Replacing the long-range repulsion in an acyclic C₁₂H₁₄ non-Kekulé diradical by a short-range lower bound

The molecule is C₁₂H₁₄, with the SMILES [CH2]C=CC(=C)C([CH2])=CC=CC=C. Its 12 carbons, numbered in that order, have one π orbital each, and the 11 bonds are 1–2–3–4–5, 6–7, 8–9–10–11–12, 4–6 and 6–8. The Hamiltonian is H = −t Σ hᵢⱼ + U Σ nᵢ↑nᵢ↓ + Σ Vᵢⱼ(nᵢ − 1)(nⱼ − 1), where hᵢⱼ = Σσ (c†ᵢσ cⱼσ + h.c.) hops along a bond. Here t = 2.4 eV and U = 11.26 eV. The geometry is idealized as flat, with bonds of 1.4 Å and 120° angles; 1–2–3–4, 2–3–4–6, 3–4–6–8, 4–6–8–9, 6–8–9–10, 8–9–10–11 and 9–10–11–12 are trans. The last sum has each pair of atoms once. At r Å apart, Vᵢⱼ is Ohno's form U/√(1 + (Ur/14.4)²) rounded to 0.01 eV, which at the shortest distances gives 7.59 eV at 1.40 Å, 5.25 eV at 2.425 Å and 4.68 eV at 2.80 Å.

E₀ is the lowest energy of this finite Pariser–Parr–Pople model with 12 π electrons. How much of the repulsion can a short-range model keep, while staying below it as an operator?

Bounds are rounded outwards (lower ones down, upper ones up), and the uniform repulsion W is rounded down. Errors come from the printed numbers.

Up to one-body terms the repulsion is ½Σᵢⱼ Vᵢⱼnᵢnⱼ, with Vᵢᵢ = U. Some of its rows are:
atom 1: 11.26, 7.59, 5.25, 3.67, 3.28, 2.87, 2.77, 2.31, 1.95, 1.67, 1.47, 1.31
atom 2: 7.59, 11.26, 7.59, 5.25, 4.68, 3.67, 3.28, 2.87, 2.31, 1.95, 1.67, 1.47
atom 3: 5.25, 7.59, 11.26, 7.59, 5.25, 5.25, 4.68, 3.67, 2.87, 2.31, 1.95, 1.67
atom 4: 3.67, 5.25, 7.59, 11.26, 7.59, 7.59, 5.25, 5.25, 3.67, 2.87, 2.31, 1.95
atom 5: 3.28, 4.68, 5.25, 7.59, 11.26, 5.25, 3.67, 4.68, 3.28, 2.77, 2.20, 1.92
atom 6: 2.87, 3.67, 5.25, 7.59, 5.25, 11.26, 7.59, 7.59, 5.25, 3.67, 2.87, 2.31

Put xᵢ = nᵢ − 1, so that Σxᵢ = 0; all eigenvalues below are on such neutral vectors. If V − W is positive semidefinite on them, dropping ½x·(V − W)x can only lower the energy. This is Onsager's argument, and it leaves the repulsion W and a one-body potential. The simpler model's ground state, tried in the full H, also gives an upper bound. A uniform on-site W can be as large as V's least eigenvalue, 1.793 eV, whose charge pattern is (0.04, −0.16, 0.31, −0.56, 0.23, 0.57, −0.23, −0.32, 0.16, −0.05, 0.004, 0.004). With W = 1.79 eV, the dropped term's mean in H's numerical ground state is spread over V's eigenvectors as follows.

eigenvalue v | ⟨x²⟩ along it | ½(v − 1.79)⟨x²⟩
1.793 | 0.6590 | 0.001
2.387 | 0.6170 | 0.184
2.604 | 0.5699 | 0.232
3.094 | 0.5326 | 0.347
3.752 | 0.4947 | 0.485
4.812 | 0.3352 | 0.506
5.648 | 0.3175 | 0.612
7.902 | 0.1772 | 0.542
9.209 | 0.1344 | 0.499
14.996 | 0.0780 | 0.515
22.973 | 0.0277 | 0.293

A small semidefinite program then chooses, for each of three ranges, a W that is positive semidefinite on neutral vectors and makes that mean nearly least, and V − W ⪰ 0 is checked exactly after rounding. The longest-ranged W is not shown. The table has each entry where some W isn't 0.

atom or pair | V | W on-site | W up to one bond
1 | 11.26 | 5.23 | 7.09
2 | 11.26 | 0.68 | 4.31
3 | 11.26 | 2.68 | 3.66
4 | 11.26 | 0.86 | 3.49
5 | 11.26 | 3.79 | 5.60
6 | 11.26 | 0.40 | 3.13
7 | 11.26 | 4.25 | 4.56
8 | 11.26 | 2.99 | 4.32
9 | 11.26 | 1.07 | 4.04
10 | 11.26 | 3.50 | 3.31
11 | 11.26 | 0.46 | 4.26
12 | 11.26 | 5.98 | 6.55
1–2 | 7.59 | 0 | 2.27
2–3 | 7.59 | 0 | 0.68
3–4 | 7.59 | 0 | 1.08
4–5 | 7.59 | 0 | 1.29
4–6 | 7.59 | 0 | 0.72
6–7 | 7.59 | 0 | 0.59
6–8 | 7.59 | 0 | 1.14
8–9 | 7.59 | 0 | 1.29
9–10 | 7.59 | 0 | 0.83
10–11 | 7.59 | 0 | 0.68
11–12 | 7.59 | 0 | 2.07

Each interacting model's energy is certified by Barta's inequality in Lieb's cone of spin-reflection-positive states, in about 16 s. The best determinant found, which breaks spin symmetry with |n↑ − n↓| up to 0.61, gives −22.060 eV, which is 1.420 eV above the last row's upper bound. Errors are measured from that bound, as shares of this correlation energy.

W | largest eigenvalue of V − W | dropped term's mean in H's state | Σ⟨nᵢ↑nᵢ↓⟩ in the simpler model | E₀ ≥ | E₀ ≤ | lower bound's error
none (Hartree) | 22.97 | 7.746 | degenerate | −33.333 | – | 694%
uniform on-site | 21.18 | 4.216 | 2.48 | −28.561 | −22.314 | 358%
on-site | 20.55 | 3.014 | 2.27 | −27.037 | −22.751 | 250%
up to one bond | 16.45 | 1.370 | 2.12 | −25.011 | −23.277 | 108%
up to two bonds | 10.57 | 0.789 | 2.06 | −24.320 | −23.424 | 59%
all of V | 0.00 | 0.000 | 1.97 | −23.481 | −23.480 | –

Cutting V off in the fluctuations x, while keeping the one-body potential, isn't safe. Taking U alone or U and the bonds' Vᵢⱼ as W leaves least eigenvalues of −9.47 and −10.61 eV in V − W, and gives energies of about −13.500 and −27.733 eV, the first of which is above E₀.